Cutting planes from counting electrons and coupling spins: 4 electrons in 6 orbitals of BAs at 1.95 Å

BAs, with its nuclei 1.95 Å apart along z. We keep 4 electrons in 6 localized ROHF/def2-SVP orbitals of the triplet, and freeze the other 34. Filled in the mean field: 1 = πx(B–As). Half filled: 2 = sp(B), 3 = πy(B–As). Empty: 4 = πx*(B–As), 5 = πy*(B–As), 6 = σ*(B–As).

H = Σ h_pq E_pq + ½ Σ (pq|rs)(E_pq E_rs − δ_qr E_ps), where E_pq = a_p†a_q + b_p†b_q, and a and b annihilate up and down electrons. Our bounds are for this finite model, defined by these rounded integrals, with h_pq = h_qp, (pq|rs) = (qp|rs) = (rs|pq) and all others zero. All energies are in millihartree.
h11 = −1211, h22 = −1220, h33 = −1212, h44 = −1084, h55 = −1087, h66 = −920, h14 = −43, h26 = −46, h35 = −46
(11|11) = 338, (11|22) = 267, (11|33) = 309, (11|44) = 313, (11|55) = 291, (11|66) = 334, (22|22) = 485, (22|33) = 264, (22|44) = 376, (22|55) = 381, (22|66) = 333, (33|33) = 344, (33|44) = 290, (33|55) = 310, (33|66) = 335, (44|44) = 390, (44|55) = 359, (44|66) = 353, (55|55) = 397, (55|66) = 354, (66|66) = 411
(12|12) = 10, (13|13) = 16, (14|14) = 80, (15|15) = 8, (16|16) = 18, (23|23) = 9, (24|24) = 36, (25|25) = 38, (26|26) = 35, (34|34) = 8, (35|35) = 77, (36|36) = 18, (45|45) = 17, (46|46) = 25, (56|56) = 25
(11|14) = −20, (11|26) = 18, (11|35) = −13, (22|14) = 85, (22|26) = −65, (22|35) = 83, (33|14) = −17, (33|26) = 20, (33|35) = −24, (44|14) = 60, (44|26) = −21, (44|35) = 50, (55|14) = 55, (55|26) = −23, (55|35) = 63, (66|14) = 17, (66|26) = 2, (66|35) = 17
(12|16) = 6, (12|24) = 14, (12|46) = −1, (13|15) = −3, (13|34) = −4, (13|45) = 11, (14|26) = −34, (14|35) = 62, (15|34) = 8, (15|45) = 5, (16|24) = 2, (16|46) = 1, (23|25) = 14, (23|36) = 6, (23|56) = −1, (24|46) = 10, (25|36) = 2, (25|56) = 10, (26|35) = −33, (34|45) = 4, (36|56) = 1

How far can a lower bound on the energy E of the lowest triplet be raised by linear inequalities that can be derived by hand, with no new matrix conditions? The variational 2-RDM (two-electron reduced density matrix) lower bound, or bootstrap, is a semidefinite program. Its unknowns are the one- and two-body moments (expectation values), and it minimizes ⟨H⟩ under conditions that the true state meets. The moments that it finds, the minimizer, need not be those of any state. They can be taken real, and averaged over spin rotations and the changes of orbitals' signs that leave H unchanged. For an open shell, averaging over rotations makes the program smaller but the bound weaker. We start with the sum rules ⟨N⟩ = 4, ⟨E_pq N⟩ = 4⟨E_pq⟩ and ⟨S²⟩ = 2, and with ⟨O†O⟩ ≥ 0 for every O that removes two electrons (the P condition), adds two (Q) or moves one (G). At each step we try several further conditions, and keep the cheapest that gains at least three quarters as much as the best.

For orbital 1, say, n1 = E11, m1 = 2 − n1, q1 = n1 − 1, S1 is its spin, and z1, s1 and d1 project on zero, single and double occupation. A configuration lists the number of electrons in each orbital. The upper bound comes from a trial state, here the lowest triplet eigenvector, at −3168.634. Its main configurations, with their weights rounded down, are 211000 91.3%, 111100 2.6%, 011200 2.6%, 110110 2.2%, 101101 0.32%, 010210 0.20%. Numbers are computed in floating point unless they are called proved. Proved bounds are rounded outwards. Unproved energies and gains can be off by 1 in their last digit, as we round them so that they add up. Working uses the printed numbers, an expectation value given without working uses the unrounded moments, and a 0 may be a small number rounded.

Step 1. P, Q and G give −3180.534, which leaves a gap of 11.900. We show a few of the moments, rounded, in units of 10⁻⁴. We mostly pick ones that differ a lot from the trial state's, or that a test below depends on.
moment | meaning | trial state | minimizer
m1 | holes in πx(B–As) | 1130 | 5620
q2 | excess electrons in sp(B) | −62 | 125
q3 | excess electrons in πy(B–As) | −264 | 3607
m1q2 | holes in πx(B–As) times excess electrons in sp(B) | −39 | −190
q3n5 | excess electrons in πy(B–As) times electrons in πy*(B–As) | −264 | −712
E53 | an electron from πy(B–As) to πy*(B–As) | −1 | 556
E53² | a pair from πy(B–As) to πy*(B–As) | 0 | −1924
Against the trial state, the minimizer changes the terms of H that move no electrons by +8.00. Among the others, it saves most on moving a pair from πy(B–As) to πy*(B–As) (−14.81), then an electron from πy(B–As) to πy*(B–As) (−8.65), then two electrons from πx(B–As) and πy(B–As) to πx*(B–As) and πy*(B–As) (−6.60).

To find the numbered tests, we scan thousands of simple inequalities at the minimizer, and pick a few that it breaks, favouring short ones with a large estimated gain. For contrast, we sometimes add one that it meets.

(1) An orbital that is empty or doubly occupied acts as a spin ½ (Anderson's pseudospin), which adding a pair flips. W = ¼[(n1 − 1)(n2 − 1) + (E12² + E21²)] is a product of the pseudospins of πx(B–As) and sp(B). It is ¼ or −¾ if neither is singly occupied, and otherwise 0. So W ≤ ¼(1 − s2).
⟨¼(1 − s2) − W⟩ = ⟨¼ − ¼ q2 − ¼ s2 + ¼ m1q2 − ½ E21²⟩ = 2500 − ¼(125) − ¼(9844) + ¼(−190) − ½(−5) ≈ −37, which is impossible. The trial state gives 19.4. Mixing in 37/56.4 ≈ 66% of the trial state would repair it, so alone it can close at most that much of the gap.

(2) X = q3 + n5, the electrons in πy(B–As) and πy*(B–As) less 1, takes integer values, so X² ≥ X.
⟨X⟩ = ⟨q3 + n5⟩ = 3607 + 891 = 4498
⟨X²⟩ = ⟨1 + n5 − s3 + 2 d5 + 2 q3n5⟩ = 10000 + 891 − 6121 + 2(255) + 2(−712) = 3856
⟨½X(X − 1)⟩ = ½(3856) − ½(4498) = −321, which is impossible. The trial state gives 12.4.

A condition's cost is its number of Lagrange multipliers: one for an equation or inequality, and r(r + 1)/2 for each spin block with r rows, which makes 2034 for P, Q and G. Its gain is the rise in the bound when we add it and solve again.
condition | cost | gain
(1) alone | 1 | 0.043
(2) alone | 1 | 0.514
(2) for every choice of orbitals | 15 | 0.740
(1) for every choice of orbitals | 30 | 0.140
We keep (2) for every choice of orbitals, and the gap falls to 11.160.

Step 2.
moment | meaning | trial state | minimizer
q3 | excess electrons in πy(B–As) | −264 | 3680
s3 | πy(B–As) singly occupied | 9719 | 5573
m1q3 | holes in πx(B–As) times excess electrons in πy(B–As) | −254 | 4126
q2n5 | excess electrons in sp(B) times electrons in πy*(B–As) | −19 | −316
E53² | a pair from πy(B–As) to πy*(B–As) | 0 | −2070

(3) An odd number of electrons in πx*(B–As) and πy*(B–As) leaves a net spin. With Y = 2 q2 + n4 + n5 − 1 and T = S4 + S5, Y + 2Tz is odd, so its square is at least 1, and averaging over rotations gives 3Y² + 4T² ≥ 3.
⟨Y²⟩ = ⟨5 − 4 q2 − n4 − n5 − 4 s2 + 2 d4 + 2 d5 + 4 q2n4 + 4 q2n5 + 2 n4n5⟩ = 50000 − 4(95) − 891 − 874 − 4(9821) + 2(294) + 2(274) + 4(−335) + 4(−316) + 2(403) = 7909
⟨T²⟩ = ⟨¾ s4 + ¾ s5 + 2 S4·S5⟩ = ¾(304) + ¾(326) + 2(−77) = 318.5
⟨3Y² + 4T² − 3⟩ = 3(7909) + 4(318.5) − 30000 = −4999, which is impossible. The trial state gives 2087. So alone it can close at most 4999/7086 ≈ 71% of the gap.

(4) X = m1 + 2 q2 − q3 takes integer values, so X² ≥ X.
⟨X⟩ = ⟨m1 + 2 q2 − q3⟩ = 5613 + 2(95) − 3680 = 2123
⟨X²⟩ = ⟨5 + m1 + 2 z1 − 4 s2 − s3 + 4 m1q2 − 2 m1q3 − 4 q2q3⟩ = 50000 + 5613 + 2(420) − 4(9821) − 5573 + 4(−224) − 2(4126) − 4(316) = 1184
⟨½X(X − 1)⟩ = ½(1184) − ½(2123) = −469.5, which is impossible. The trial state gives 636. So alone it can close at most 469.5/1105.5 ≈ 42% of the gap.

(5) The spin of σ*(B–As) can't pair fully with πx(B–As) and sp(B) at once. They have spin j ≤ 1, and its product with a spin ½ is at least −(j + 1)/2. So S6·(S1 + S2) ≥ −s6.
⟨s6 + S1·S6 + S2·S6⟩ = 21 + (−1) + (−4) = 16, so it holds. The trial state gives 60.

A triangle inequality says that the probabilities of an occupation pattern on three spin orbitals and of its opposite have a nonnegative sum.
condition | cost | gain
(3) alone | 1 | 0.564
(4) alone | 1 | 0.231
(1) alone | 1 | 0.000
(1) for every choice of orbitals | 30 | 0.069
(3) for every choice of orbitals | 60 | 0.627
(4) for every choice of orbitals | 60 | 0.231
(5) for every choice of orbitals | 60 | 0.000
all triangle inequalities | 440 | 0.425
We keep (3) alone, and the gap falls to 10.596.

Step 3.
moment | meaning | trial state | minimizer
q3 | excess electrons in πy(B–As) | −264 | 3714
s3 | πy(B–As) singly occupied | 9719 | 5502
m1q3 | holes in πx(B–As) times excess electrons in πy(B–As) | −254 | 3918
S3·S4 | spin correlation of πy(B–As) and πx*(B–As) | 20 | 123
E53² | a pair from πy(B–As) to πy*(B–As) | 0 | −2015

(6) The spin of πy(B–As) can couple to πx*(B–As) only while that holds one electron, and S3·S4 is −¾ in a singlet and ¼ in a triplet. So S3·S4 ≤ ¼ s4.
⟨¼ s4 − S3·S4⟩ = ¼(356) − 123 = −34, which is impossible. The trial state gives 112. So alone it can close at most 34/146 ≈ 23% of the gap.

(7) Let T = S3 + S5 + S6, the spin of πy(B–As), πy*(B–As) and σ*(B–As), and X = s3 − s5 − s6. If just 3 is singly occupied, X = 1 and a spin is left over, so T² ≥ ¾. Otherwise X ≤ 0. So T² ≥ ¾X.
⟨T² − ¾X⟩ = ⟨(3/2) s5 + (3/2) s6 + 2 S3·S5 + 2 S3·S6 + 2 S5·S6⟩ = (3/2)(376) + (3/2)(41) + 2(−176) + 2(5) + 2(5) = 293.5, so it holds. The trial state gives 547.

(8) An odd number of electrons in πx(B–As), πy(B–As), πx*(B–As) and πy*(B–As) leaves a net spin. With Y = m1 − q3 − n4 − n5 and T = S1 − S3 + S4 − S5, Y + 2Tz is odd, so 3Y² + 4T² ≥ 3.
⟨Y²⟩ = ⟨1 + m1 + n4 + n5 + 2 z1 − s3 + 2 d4 + 2 d5 − 2 m1q3 − 2 m1n4 − 2 m1n5 + 2 q3n4 + 2 q3n5 + 2 n4n5⟩ = 10000 + 5485 + 893 + 876 + 2(453) − 5502 + 2(269) + 2(250) − 2(3918) − 2(1615) − 2(969) + 2(−49) + 2(−641) + 2(366) = 44
⟨T²⟩ = ⟨¾ s1 + ¾ s3 + ¾ s4 + ¾ s5 − 2 S1·S3 + 2 S1·S4 − 2 S1·S5 − 2 S3·S4 + 2 S3·S5 − 2 S4·S5⟩ = ¾(4579) + ¾(5502) + ¾(356) + ¾(376) − 2(317) + 2(−128) − 2(127) − 2(123) + 2(−176) − 2(−55) ≈ 6478
⟨3Y² + 4T² − 3⟩ = 3(44) + 4(6478) − 30000 = −3956, which is impossible. The trial state gives 1059. So alone it can close at most 3956/5015 ≈ 79% of the gap.

condition | cost | gain
(6) alone | 1 | 0.016
(8) alone | 1 | 1.006
(6) for every choice of orbitals | 30 | 0.031
(7) for every choice of orbitals | 60 | 0.000
(4) for every choice of orbitals | 60 | 0.000
all triangle inequalities | 440 | 0.029
The last addition has cut the gain of (4) for every choice of orbitals from 0.231 to 0.000. We keep (8) alone, and the gap falls to 9.590.

Step 4.
moment | meaning | trial state | minimizer
q3 | excess electrons in πy(B–As) | −264 | 3503
s3 | πy(B–As) singly occupied | 9719 | 5671
q2n4 | excess electrons in sp(B) times electrons in πx*(B–As) | −40 | −165
q2n5 | excess electrons in sp(B) times electrons in πy*(B–As) | −19 | −171
E53² | a pair from πy(B–As) to πy*(B–As) | 0 | −1792
Against the trial state, the minimizer changes the terms of H that move no electrons by +12.28. Among the others, it saves most on moving a pair from πy(B–As) to πy*(B–As) (−13.80), then an electron from πy(B–As) to πy*(B–As) (−8.90).

(9) An odd number of electrons in πx*(B–As), πy*(B–As) and σ*(B–As) leaves a net spin. With Y = 2 q2 + n4 + n5 + n6 − 1 and T = S4 + S5 − S6, Y + 2Tz is odd, so 3Y² + 4T² ≥ 3.
⟨Y²⟩ = ⟨5 − 4 q2 − n4 − n5 − n6 − 4 s2 + 2 d4 + 2 d5 + 2 d6 + 4 q2n4 + 4 q2n5 + 4 q2n6 + 2 n4n5 + 2 n4n6 + 2 n5n6⟩ = 50000 − 4(33) − 898 − 833 − 110 − 4(9765) + 2(246) + 2(217) + 2(27) + 4(−165) + 4(−171) + 4(−72) + 2(375) + 2(26) + 2(23) = 9163
⟨T²⟩ = ⟨¾ s4 + ¾ s5 + ¾ s6 + 2 S4·S5 − 2 S4·S6 − 2 S5·S6⟩ = ¾(406) + ¾(400) + ¾(56) + 2(−80) − 2(2) − 2(3) = 476.5
⟨3Y² + 4T² − 3⟩ = 3(9163) + 4(476.5) − 30000 = −605, which is impossible. The trial state gives 1632. So alone it can close at most 605/2237 ≈ 27% of the gap.

condition | cost | gain
(9) alone | 1 | 0.154
(6) for every choice of orbitals | 30 | 0.000
all triangle inequalities | 440 | 0.000
We keep (9) alone, and the gap falls to 9.436.

One more scan finds no promising inequality that differs much from the earlier tests, so we stop.

Erdahl's T1 condition is ⟨O†O + OO†⟩ ≥ 0 for any sum O of products of three annihilators. The three-body terms cancel. T2 is like T1, but for products of a creator followed by two annihilators. T2′ extends T2 by letting each of its two squares add its own single annihilators, on any of the same orbitals, to O.
These four additions cost 18, and close 21% of the gap. Leaving out each addition in turn would lose 1.942, 0.000, 0.977 and 0.154. So (3) could now be dropped. For comparison, P, Q and G would leave 9.102 with all of T1 at a cost of 2695, or 3.786 with all of T2′ at a cost of 30201. On top of all of T2′, our inequalities would still gain 1.286, so it doesn't imply them all.

For the member of the multiplet with Sz = S, which S₊ annihilates, instead of the average over rotations, P, Q and G alone would cost 5772 and leave an energy gap of 1.142.

For the conditions that we kept, the Lagrange multipliers write H as a constant plus terms with nonnegative expectation values (a sum-of-squares certificate, too long to print). Rounding them and the trial state, checking in exact arithmetic and rounding the result outwards proves −3178.071 ≤ E ≤ −3168.634.
Evaluating the certificate in the trial state shows where the remaining gap is, rounded so as to add up: 3.927 in P, 0.483 in Q, 4.069 in G, 0.111 in (2) for every choice of orbitals, 0.353 in (8) and 0.493 in (9). The other condition has under 0.001.